Quantum bond vibrations in a C₂₅H₁₃⁻ skeleton with seven six-membered rings

In a Su–Schrieffer–Heeger model without Coulomb terms, 26 π electrons in all, each of spin ½, move on 25 carbon atoms, bonded along 1–2–3–4–5–6–7–8–9–10–11–12–13–14–15–16–17–12, 1–14, 3–25–24–6, 4–13, 5–10, 8–23–22–21–20–9, 11–18–19–20. The one-electron matrix h has −t on each of the 31 bonds, and each t is the coordinate of its own untruncated oscillator, with the potential (t − 1)²/κ and the quantum ω. In units of an unstrained bond's hopping, κ = 1 and ω = 0.05. Enclose the ground energy E, counted from the free oscillators' zero-point energy.

Bounds are rounded outwards (lower ones down, upper ones up), and both terms of a bond's energy are rounded so as to lower it. The tables' gaps come from the printed numbers.

At t = 1, det(x + h) = x(x²⁴ − 31x²² + 416x²⁰ − 3191x¹⁸ + 15561x¹⁶ − 50751x¹⁴ + 113344x¹² − 174367x¹⁰ + 183021x⁸ − 127517x⁶ + 55826x⁴ − 13753x² + 1440). The occupied Hückel levels are −2.665, −2.318, −2.093, −1.840, −1.682, −1.372, −1.318, −1.196, −1.076, −0.896, −0.716, −0.635, 0, which before rounding give −35.616. A Lewis structure that doubles 2–3, 4–13, 5–6, 7–8, 9–10, 11–12, 14–15, 16–17, 18–19, 20–21, 22–23, 24–25, at t = 2, gives E ≤ −12·3 = −36.

At any geometry the electrons' energy is at least −tr|X| + μ, with X = h − μ, and tr|X| ≤ tr(A + XA⁻¹X)/2 for every matrix A > 0. That is quadratic in the t's, so H lies above a set of softened harmonic oscillators. For μ = 0 and a diagonal A, each atom adds −A/2. A bond gains −ct², with c the mean of 1/A on its two atoms, and its ground energy is −c/(1 − κc) + (ω/2)(√(1 − κc) − 1).
A = 2.6, as in McClelland's bound, gives E ≥ −25·1.3 − 31(0.625 + 0.0054) = −52.0424. Better, take A = 2.4 on the 13 atoms with two bonds and 2.8 on the twelve atoms with three bonds:
seven bonds of type 2–2: c = 5/12, 1 − κc = 7/12, energy −0.7143 − 0.006
twelve bonds of type 2–3: c = 65/168, 1 − κc = 103/168, energy −0.6311 − 0.0055
twelve bonds of type 3–3: c = 5/14, 1 − κc = 9/14, energy −0.5556 − 0.005
So E ≥ −(13·2.4 + 12·2.8)/2 − 7·0.7203 − 12·0.6366 − 12·0.5606 = −51.8085.

From above, relaxing the bonds to t = 1 + κp, with p the bond order, moves the levels to −4.11, −3.63, −3.30, −2.91, −2.68, −2.23, −2.11, −1.86, −1.70, −1.42, −1.21, −1.10, 0, at an elastic cost of 10.465. From the unrounded levels, that determinant gives E ≤ −46.050, and mixing in states with one phonon and one electron–hole pair gives E ≤ −46.118 (60 ms). The unrounded levels' HOMO–LUMO gap goes from 0.635 to 1.102. The tables give upper minus lower bound relative to the upper bound's gain over Hückel, here 10.502. The choice A = |X|, with μ at the Fermi level, makes the inequality exact at one geometry. At the relaxed one its diagonal is 2.14, 2.17, 2.43, 2.43, 2.39, 2.49, 1.99, 2.50, 2.42, 2.44, 2.39, 2.45, 2.43, 2.48, 2.11, 2.23, 2.11, 2.18, 2.12, 2.49, 2.08, 2.24, 2.08, 2.13, 2.17. The first two rows are worked above, and each later bound is a separate certificate with a full matrix A.
A | E ≥ | gap
a number | −52.0424 | 56%
by number of bonds | −51.8085 | 54%
|X| with every t ≈ 1.57 | −46.865 | 7.1%
|X| at the relaxed geometry | −46.354 | 2.2%
optimized (0.1 s) | −46.341 | 2.1%

At the relaxed geometry the comparison potential touches the true one and is convex, so for classical nuclei that geometry is the global minimum (to 10⁻⁶ in energy). The optimized A leaves frequencies of 0.40 to 0.79 times ω. Against the determinant it loses 0.291, 2.1% of that in the potential's minimum and 97.9% in zero-point energy, while the phonon admixture gains 0.068. Uncertified:
bonds | Hückel p | relaxed t | mean t in the lower bound
1–2, 24–25 | 0.75 | 1.79 | 1.78
1–14 | 0.52 | 1.47 | 1.48
2–3, 3–25 | 0.54 | 1.50 | 1.50
3–4, 10–11 | 0.53 | 1.56 | 1.55
4–5, 9–10 | 0.54 | 1.53 | 1.53
4–13 | 0.52 | 1.49 | 1.49
5–6 | 0.51 | 1.52 | 1.52
5–10 | 0.51 | 1.50 | 1.50
6–7, 12–17 | 0.60 | 1.62 | 1.61
6–24 | 0.52 | 1.47 | 1.47
7–8 | 0.57 | 1.56 | 1.56
8–9 | 0.51 | 1.51 | 1.50
8–23 | 0.56 | 1.55 | 1.55
9–20 | 0.53 | 1.54 | 1.54
11–12 | 0.46 | 1.43 | 1.43
11–18 | 0.57 | 1.54 | 1.54
12–13 | 0.53 | 1.54 | 1.53
13–14 | 0.53 | 1.55 | 1.55
14–15 | 0.57 | 1.58 | 1.58
15–16 | 0.68 | 1.69 | 1.68
16–17 | 0.66 | 1.65 | 1.65
18–19 | 0.73 | 1.76 | 1.75
19–20 | 0.53 | 1.49 | 1.49
20–21 | 0.57 | 1.58 | 1.57
21–22 | 0.67 | 1.66 | 1.66
22–23 | 0.67 | 1.68 | 1.68

one change | range of relaxed t | E ≥, relaxed A | E ≥, optimized A | E ≤ | gap
ω = 0.03 | as above | −46.233 | −46.227 | −46.091 | 1.3%
ω = 0.3 | as above | −47.868 | −47.660 | −46.399 | 12%
ω = 0.5 | as above | −49.079 | −48.627 | −46.581 | 19%
ω = 1 | as above | −52.107 | −50.858 | −46.942 | 35%
κ = 0.1 | 1.05 to 1.08 | −36.694 | −36.693 | −36.666 | 2.6%
κ = 0.2 | 1.09 to 1.15 | −37.770 | −37.769 | −37.717 | 2.5%
κ = 0.3 | 1.13 to 1.23 | −38.845 | −38.842 | −38.767 | 2.4%
κ = 1.2 | 1.51 to 1.96 | −48.503 | −48.483 | −48.220 | 2.1%
κ = 1.5 | 1.63 to 2.21 | unstable | −51.704 | −51.376 | 2.1%